Two-sided bounds on the three lowest M = 0⁻ levels of charges −1, −1, +4 with masses 2, 1, ∞ in a plane

Particles 1, 2 and 3 have charges −1, −1, +4 and masses 2, 1, ∞, and move in a continuous plane, with 1/r potentials. With ħ = 1,
H = p₁²/4 + p₂²/2 − 4/r₁ − 4/r₂ + 1/r₁₂,
where r₁ and r₂ are measured from particle 3.
The M = 0⁻ sector has angular momentum 0 and odd parity under reflection. It has no s orbitals, so its continuum starts at E∞ = −64/9, the 2p energy of the pair (1, 3). Enclose its lowest levels E₁ ≤ E₂ ≤ E₃, relative to the binding energies Bₖ = E∞ − Eₖ.

Bounds and the final ranges are rounded outwards (lower ends down, upper ends up). Gaps, shortfalls and percentages come from the printed numbers, unless stated otherwise.

Dropping the repulsion. Removing the positive term 1/r₁₂ lowers every level and leaves the hydrogenic energies −16/(n₁ − ½)² − 8/(n₂ − ½)², of which those with both particles above 2p lie in the continuum. So E₁ ≥ −10.667 (2p2p), E₂ ≥ −8.392 (2p3p), E₃ ≥ −7.765 (2p4p) and E₄ ≥ −7.507 (2p5p). Particle 1's orbital is named first, and the two are coupled to M = 0⁻. The radial functions begin 2p ∝ r₁ exp(−(16/3)r₁), 2p ∝ r₂ exp(−(8/3)r₂), 3p ∝ r₂(1 − 1.07r₂) exp(−1.6r₂), 4p ∝ r₂(1 − 1.52r₂ + 0.435r₂²) exp(−(8/7)r₂) and 5p ∝ r₂(1 − (16/9)r₂ + 0.790r₂² − 0.0936r₂³) exp(−(8/9)r₂).

Bazley's projection. Part of the repulsion can be put back: summed over the lowest j of these states, Cauchy–Schwarz gives 1/r₁₂ ≥ Σ |m⟩(D⁻¹)ₘₙ⟨n| with Dₘₙ = ⟨m|r₁₂|n⟩. For 2p2p, 2p3p, 2p4p and 2p5p,
D ≈ [0.853, −0.255, −0.107, −0.0647; −0.255, 2.29, −0.673, −0.279; −0.107, −0.673, 4.52, −1.25; −0.0647, −0.279, −1.25, 7.51],
D⁻¹ ≈ [1.23, 0.158, 0.0599, 0.0264; 0.158, 0.483, 0.0849, 0.0334; 0.0599, 0.0849, 0.248, 0.0449; 0.0264, 0.0334, 0.0449, 0.142],
whose diagonal keeps 83%, 83%, 81% and 76% of their mean repulsions 1.49, 0.582, 0.306 and 0.188. Adding such a matrix, unrounded, to the j energies and diagonalizing gives the bounds below, for some of the j tried. States left out keep their energies, and are named in brackets where they set a bound.
j | up to | E₁ ≥ | E₂ ≥ | E₃ ≥ | E₄ ≥
1 | 2p2p | −9.495 | −8.392 (2p3p) | −7.765 (2p4p) | −7.507 (2p5p)
2 | 2p3p | −9.466 | −7.928 | −7.765 (2p4p) | −7.507 (2p5p)
3 | 2p4p | −9.459 | −7.917 | −7.514 | −7.507 (2p5p)
4 | 2p5p | −9.455 | −7.914 | −7.513 | −7.376 (2p6p)
5 | 2p6p | −9.454 | −7.912 | −7.512 | −7.350
9 | 2p10p | −9.452 | −7.910 | −7.510 | −7.350

Temple and Lehmann. Take the bound on E₄ as ρ = −7.35. No level lies between E₃ and ρ, so (H − E₃)(H + 7.35) ≥ 0. Any ψ with ⟨H⟩ < −7.35 and variance σ² then gives E₃ ≥ ⟨H⟩ − σ²/(−7.35 − ⟨H⟩). Temple's bound uses the third Rayleigh–Ritz function, and Lehmann's the function that maximizes the right-hand side, among
ψ = AP(Ω) exp(−5.33r₁ − 1.1r₂) + AP(Ω − 1) exp(−6.1r₁ − 6.1r₂),
where A = x₁y₂ − y₁x₂, and each P(n) is any polynomial of degree n in r₁, r₂, r₁₂ (absent for n < 0). For φ = A exp(−5.33r₁ − 1.1r₂), with θᵢ the angle at particle i,
Hφ/φ ≈ −7.7072 − 0.0025/r₁ − 2.35/r₂ + 1/r₁₂,
[H, r₁₂]φ/φ ≈ −2.25/r₁₂ + 2.665 cos θ₁ + 1.1 cos θ₂,
so a factor 1 + (4/9)r₁₂ cancels φ's pole at r₁₂ = 0. The table gives the Ritz upper bound, that function's variance, the two lower bounds, and the gap from Lehmann to Ritz.
Ω | terms | Ritz | σ² | Temple | Lehmann | gap/B₃ | seconds
1 | 5 | −2.19 | 24.3 | – | – | – | 0.09
2 | 14 | −7.4484 | 0.319 | −10.7 | −7.88 | 1.1 | 0.1
3 | 30 | −7.4883 | 0.0307 | −7.72 | −7.509 | 0.054 | 0.2
4 | 55 | −7.4911 | 0.00256 | −7.510 | −7.4927 | 0.0042 | 0.3
5 | 91 | −7.49124 | 1.30e-4 | −7.49217 | −7.49139 | 3.9e-4 | 0.6
6 | 140 | −7.4912487 | 8.33e-6 | −7.491308 | −7.491261 | 3.2e-5 | 2
7 | 204 | −7.4912488 | 5.67e-7 | −7.4912529 | −7.4912506 | 4.7e-6 | 3
8 | 285 | −7.491248859 | 1.14e-7 | −7.49124967 | −7.49124931 | 1.2e-6 | 7
Up to Ω = 1 the Ritz value exceeds −7.35, so no lower bound is given. Interval arithmetic certifies −7.49124931 ≤ E₃ ≤ −7.491248859, and the upper bound gives the scale B₃ ≈ 0.3801.

A certificate of 10 terms:
ψ = (1 − 1.06r₂ + 0.144r₁₂ − 0.139r₂r₁₂ + 0.0743r₂³ + 0.0267r₂²r₁₂) A exp(−5.33r₁ − 1.1r₂) + (0.301 + 0.804r₁r₂ + 1.15r₁² + 2.24r₂r₁₂) A exp(−6.1r₁ − 6.1r₂)
has ⟨H⟩ ≈ −7.4852 and σ² ≈ 0.00518. Subtracting 0.00518/0.1352 gives E₃ ≥ −7.524, which is 0.086 B₃ short of the upper bound. Refitting without each term in turn, with unrounded coefficients, multiplies the shortfall by 8.5, 9.3, 2.2, 2.3, 12, 2.0, 2.3, 1.1, 2.1, 1.6. With so few terms the bound is still weaker than Bazley's −7.510.

Uncertified moments of three trial functions for E₃, where a cusp is the mean logarithmic slope of ψ/A at contact:
function | Ritz, Ω = 2 | Lehmann, Ω = 2 | Ritz, Ω = 8
⟨r₁⟩ | 0.3762 | 0.3754 | 0.3757
⟨r₂⟩ | 4.404 | 4.664 | 5.797
⟨r₁₂⟩ | 4.429 | 4.679 | 5.815
⟨1/r₁₂⟩ | 0.3569 | 0.2334 | 0.2396
cusp in r₁ (Kato's value: −16/3) | −5.314 | −5.331 | −5.333
cusp in r₂ (Kato's value: −8/3) | −5.123 | −3.773 | −2.668
cusp in r₁₂ (Kato's value: 4/9) | 0.304 | 0.250 | 0.442

Level 2. The lower bound on E₃, rounded down, now serves as ρ = −7.492, with
ψ = AP(Ω) exp(−5.33r₁ − 1.6r₂) + AP(Ω − 1) exp(−6.1r₁ − 6.1r₂). Its first term has Hφ/φ ≈ −8.3822 − 0.0025/r₁ − 1.6/r₂ + 1/r₁₂.
Ω | terms | Ritz | σ² | Temple | Lehmann | gap/B₂ | seconds
1 | 5 | −7.78 | 0.594 | −9.9 | −8.56 | 1.0 | 0.2
2 | 14 | −7.8624 | 0.0658 | −8.05 | −7.900 | 0.050 | 0.2
3 | 30 | −7.8670 | 0.00481 | −7.880 | −7.8696 | 0.0034 | 0.4
4 | 55 | −7.86725 | 2.63e-4 | −7.86796 | −7.86748 | 3.0e-4 | 0.5
5 | 91 | −7.867257 | 1.76e-5 | −7.867304 | −7.867279 | 2.9e-5 | 0.8
6 | 140 | −7.8672573 | 2.07e-6 | −7.8672629 | −7.8672607 | 4.5e-6 | 2
7 | 204 | −7.86725731 | 5.40e-7 | −7.8672588 | −7.86725830 | 1.3e-6 | 3
8 | 285 | −7.86725732 | 2.14e-7 | −7.86725790 | −7.86725770 | 5.0e-7 | 7
At Ω = 2, by the unrounded values, Lehmann gives up about 0.0032 in ⟨H⟩ to cut σ² from 0.0658 to 0.0146. So −7.86725770 ≤ E₂ ≤ −7.86725732, and the upper bound gives the scale B₂ ≈ 0.7561.

A certificate of 9 terms:
ψ = (1 − 0.71r₂ − 0.31r₁r₂ + 0.32r₁r₁₂ − 0.13r₂³ + 0.2r₁r₂² − 0.21r₁r₂r₁₂) A exp(−5.33r₁ − 1.6r₂) + (0.45r₁₂ + 0.8r₂r₁₂) A exp(−6.1r₁ − 6.1r₂)
has ⟨H⟩ ≈ −7.8663 and σ² ≈ 0.0102. Subtracting 0.0102/0.3743 gives E₂ ≥ −7.894, which is 0.035 B₂ short of the upper bound. Refitted without each term in turn, the shortfall grows by factors of 14, 6.8, 1.8, 2.0, 23, 1.7, 1.7, 2.3, 1.3.

Lehmann's bound on E₂ at Ω = 5, with other proved values of ρ, each rounded down, and its shortfall from the upper bound −7.86725732:
level that ρ bounds, and how | ρ | E₂ ≥ | shortfall/B₂
E₃, no repulsion | −7.765 | −7.867337 | 1.1e-4
E₃, Bazley, j = 9 | −7.51 | −7.867280 | 3.0e-5
E₃, as above | −7.492 | −7.867279 | 2.9e-5
Lehmann's method can also skip a level. Bazley gives E₄ ≥ −7.35, and if (H − E)(H + 7.35) is negative on a two-dimensional space, then two levels lie in between, so E₂ > E. At Ω = 5 that gives E₂ ≥ −7.867273, and cuts the shortfall from 2.9e-5 to 2.1e-5 B₂.

Level 1. The lower bound on E₂, rounded down, now serves as ρ = −7.87, with
ψ = AP(Ω) exp(−5.33r₁ − 2.9r₂) + AP(Ω − 1) exp(−9r₁ − 9r₂). Its first term has Hφ/φ ≈ −11.307 − 0.0025/r₁ + 0.35/r₂ + 1/r₁₂.
Ω | terms | Ritz | σ² | Temple | Lehmann | gap/B₁ | seconds
0 | 1 | −9.0 | 1.67 | −10.5 | −10.5 | 0.69 | 0.03
1 | 5 | −9.280 | 0.271 | −9.48 | −9.343 | 0.029 | 0.1
2 | 14 | −9.2965 | 0.0194 | −9.311 | −9.3000 | 0.0016 | 0.2
3 | 30 | −9.29707 | 0.00162 | −9.2983 | −9.29750 | 2.0e-4 | 0.2
4 | 55 | −9.2971044 | 1.422e-4 | −9.297205 | −9.297160 | 2.5e-5 | 0.3
6 | 140 | −9.29710598 | 1.47e-6 | −9.2971071 | −9.29710661 | 2.9e-7 | 1
At Ω = 2, by the unrounded values, Lehmann gives up about 0.0013 in ⟨H⟩ to cut σ² from 0.0194 to 0.00680. So −9.29710661 ≤ E₁ ≤ −9.29710598, and the upper bound gives the scale B₁ ≈ 2.186.

A certificate of 8 terms:
ψ = (1 + 0.18r₂ + 0.4r₁₂ + 0.52r₂² + 0.16r₁² − 0.12r₁₂² − 0.3r₁r₂² + 0.27r₁r₂r₁₂) A exp(−5.33r₁ − 2.9r₂)
has ⟨H⟩ ≈ −9.29417 and σ² ≈ 0.0106. Subtracting 0.0106/1.42417 gives E₁ ≥ −9.3017, which is 0.0021 B₁ short of the upper bound. Refitted without each term in turn, the shortfall grows by factors of 310, 3.5, 23, 10, 1.8, 3.0, 2.3, 2.1.

What mattered for E₁. With the space at Ω = 4 restricted in one way at a time, the unrounded bounds lie this far from the unrounded Ritz value at Ω = 6, in units of B₁:
restriction | terms | Ritz above | Lehmann below
full space | 55 | 7.0e-7 | 2.4e-5
without exp(−9r₁ − 9r₂) | 35 | 2.1e-6 | 7.8e-5
no r₁₂ in P | 25 | 0.0048 | 0.053
even powers of r₁₂ in P | 35 | 5.1e-4 | 0.022
P linear in r₁₂ | 41 | 5.2e-5 | 0.0019
P quadratic in r₁₂ | 50 | 2.0e-6 | 1.0e-4
exact cusps for each exponential | 28 | 2.7e-5 | 1.7e-4

Bazley's slack. At j = 9, with an eigenvector of about 0.994 2p2p − 0.10 2p3p − 0.029 2p4p − 0.014 2p5p + …, the bound E₁ ≥ −9.452 falls short of the best upper bound by 0.071 B₁. By the unrounded bounds, adding the single state 3p3p recovers 0.10% of the shortfall, 3d3d 2.4% and 3p4p 0.015%. These gains needn't add, and these states together recover 2.7%.

What follows. Far out, particle 2 feels −3/r, so B = 4.5/ν² defines an effective quantum number ν. The last 3 columns show how far each lower bound falls short of the best upper one, divided by that level's scale.
k | Bₖ | ν | no repulsion | Bazley | Lehmann
1 | 2.18599486 to 2.18599550 | 1.434 to 1.435 | 0.63 | 0.071 | 2.9e-7
2 | 0.75614620 to 0.75614659 | 2.439 to 2.440 | 0.69 | 0.057 | 5.0e-7
3 | 0.380137747 to 0.380138199 | 3.440 to 3.441 | 0.72 | 0.049 | 1.2e-6